Certified bond orders and charges of a seven-site cluster with 13 bonds in the attractive Hubbard model

The seven sites have one orbital each, and the 13 bonds are 1–2–3–4–5–6, 1–6, 1–7, 2–6, 2–7, 3–5, 3–6, 4–7 and 5–7. The Hamiltonian is H = −Σ tᵢⱼhᵢⱼ + U Σ nᵢ↑nᵢ↓, where hᵢⱼ = Σσ (c†ᵢσ cⱼσ + h.c.) hops along a bond. The hopping tᵢⱼ is 0.5 on 2–7 and 5–7, and 1 on the other bonds, with U = −2.

Consider the lowest state of this finite lattice model with six electrons and total spin S = Sᶻ = 0, or the equal mixture if there are several. We bound its expectation values of 12 local operators X, such as h₁₇, n₇, n₂↑n₂↓ and S₁·S₇. A bond's order is ⟨hᵢⱼ⟩/2.

Bounds are rounded outwards (lower ones down, upper ones up). Ratios and percentages come from the printed numbers.

The one-electron levels are −3.489, −1.247, −0.733, 0.445, 1.384, 1.802 and 1.838, so six free electrons close a shell below a gap of 1.178. Site by site, the frontier orbitals are (0.31, −0.11, −0.37, 0.31, −0.11, −0.37, 0.71) at −0.733 and (0.23, −0.52, −0.42, −0.23, 0.52, 0.42, 0) at 0.445. A Lanczos vector of spin 0 over 1225 determinants shows that the lowest singlet has ⟨H⟩ ≤ −13.9915, against −13.6520 for the best determinant found, a correlation energy of 0.3395. So that singlet's ⟨X⟩ lies between the least and greatest values over all moments that obey its ceiling on ⟨H⟩, make ⟨A†B⟩ a positive semidefinite matrix, and have ⟨A†Z⟩ = 0 for Z = Σnᵢ − 6 and the total Sᶻ and S⁺. They are also invariant under spin rotations and the symmetry (1↔4, 2↔5, 3↔6). A and B run over 1, cᵢσ, nᵢ, nᵢ↑nᵢ↓, cᵢ↑cᵢ↓ and the spins Sᵢ and the families below, together with adjoints, spin-rotated images and i ↔ j.

level | added | moments | ⟨H⟩ ≥ | room under the ceiling | room/correlation energy | seconds for all X
1 | nᵢ↓cᵢ↑ on the 7 sites | 122 | −14.2247 | 0.2332 | 69% | 1.1
2 | c†ⱼ↓cᵢ↑cᵢ↓ on the 13 bonds; nᵢcⱼ↑ on the 13 bonds | 769 | −14.0513 | 0.0598 | 18% | 16
3 | c†ᵢσ cⱼσ′ and cᵢσ cⱼσ′ on the 13 bonds; c†ₖ↓cᵢ↑cᵢ↓ on the 8 pairs i, k two bonds apart; nᵢcₖ↑ on the 8 pairs i, k two bonds apart; Sᶻᵢcⱼ↑ + S⁻ᵢcⱼ↓ on the 13 bonds | 1864 | −13.9999 | 0.0084 | 2.5% | 180
4 | stationarity conditions, ⟨[H, A†B]⟩ = 0, true of any eigenstate, for A and B of the form cᵢ↑ or nᵢ↓cᵢ↑ | 1864 | −13.9998 | 0.0083 | 2.4% | 170

Each end of each interval on ⟨X⟩ has its own verified certificate.

X | free electrons | level 1 | level 2 | level 3 | level 4 | symmetry-averaged trial state
h₁₂ | 1.245 | [0.71, 1.44] | [0.97, 1.33] | [1.096, 1.228] | [1.147, 1.181] | 1.167
h₁₆ | 0.594 | [0.24, 1.12] | [0.42, 0.89] | [0.577, 0.750] | [0.648, 0.680] | 0.665
h₁₇ | 1.276 | [0.75, 1.37] | [1.00, 1.31] | [1.1257, 1.2392] | [1.1717, 1.1989] | 1.1883
h₂₃ | 0.466 | [0.19, 0.89] | [0.33, 0.65] | [0.4247, 0.5391] | [0.4692, 0.4974] | 0.4795
h₂₇ | 0.163 | [−0.24, 0.59] | [−0.06, 0.37] | [0.0685, 0.2252] | [0.1314, 0.1607] | 0.1442
h₁₇ − h₂₇ | 1.113 | [0.31, 1.49] | [0.71, 1.30] | [0.9270, 1.1459] | [1.0153, 1.0631] | 1.0441
n₂ | 0.677 | [0.35, 1.06] | [0.46, 0.83] | [0.559, 0.693] | [0.608, 0.642] | 0.622
n₇ | 1.184 | [0.60, 1.66] | [0.96, 1.50] | [1.157, 1.359] | [1.236, 1.283] | 1.264
n₂↑n₂↓ | 0.115 | [0.04, 0.39] | [0.083, 0.241] | [0.1164, 0.1742] | [0.1345, 0.1529] | 0.1413
n₇↑n₇↓ | 0.350 | [0.14, 0.73] | [0.30, 0.62] | [0.3978, 0.5170] | [0.4444, 0.4686] | 0.4578
S₁·S₇ | −0.153 | [−0.36, 0.36] | [−0.32, 0.32] | [−0.1161, −0.0867] | [−0.1055, −0.0976] | −0.1021
S₂·S₇ | −0.002 | [−0.33, 0.33] | [−0.30, 0.30] | [−0.0188, −0.0003] | [−0.0161, −0.0027] | −0.0092

Level 1 proves that ⟨h₁₇⟩ > ⟨h₂₇⟩. Level 3 proves that the interaction raises ⟨n₂↑n₂↓⟩ and that the interaction raises ⟨S₁·S₇⟩. Subtracting level 4's intervals of h₁₇ and h₂₇ would give [1.0110, 1.0675], 1.18 times as wide as bounding the difference itself. Stationarity narrows the intervals by 28% for S₂·S₇ up to 82% for h₁₆.

A worse trial state raises the ceiling. At level 3 the interval for h₂₇ then grows like this:

ceiling raised by | room | interval | width/√room
0 | 0.0084 | [0.0685, 0.2252] | 1.7
0.008 | 0.0164 | [0.0373, 0.2565] | 1.7
0.03 | 0.0384 | [−0.0207, 0.3147] | 1.7
0.1 | 0.1084 | [−0.1339, 0.4284] | 1.7

From the first row to the third, the width goes as the room to the power 0.50, near the ½ expected if the least energy at fixed ⟨X⟩ is quadratic in ⟨X⟩.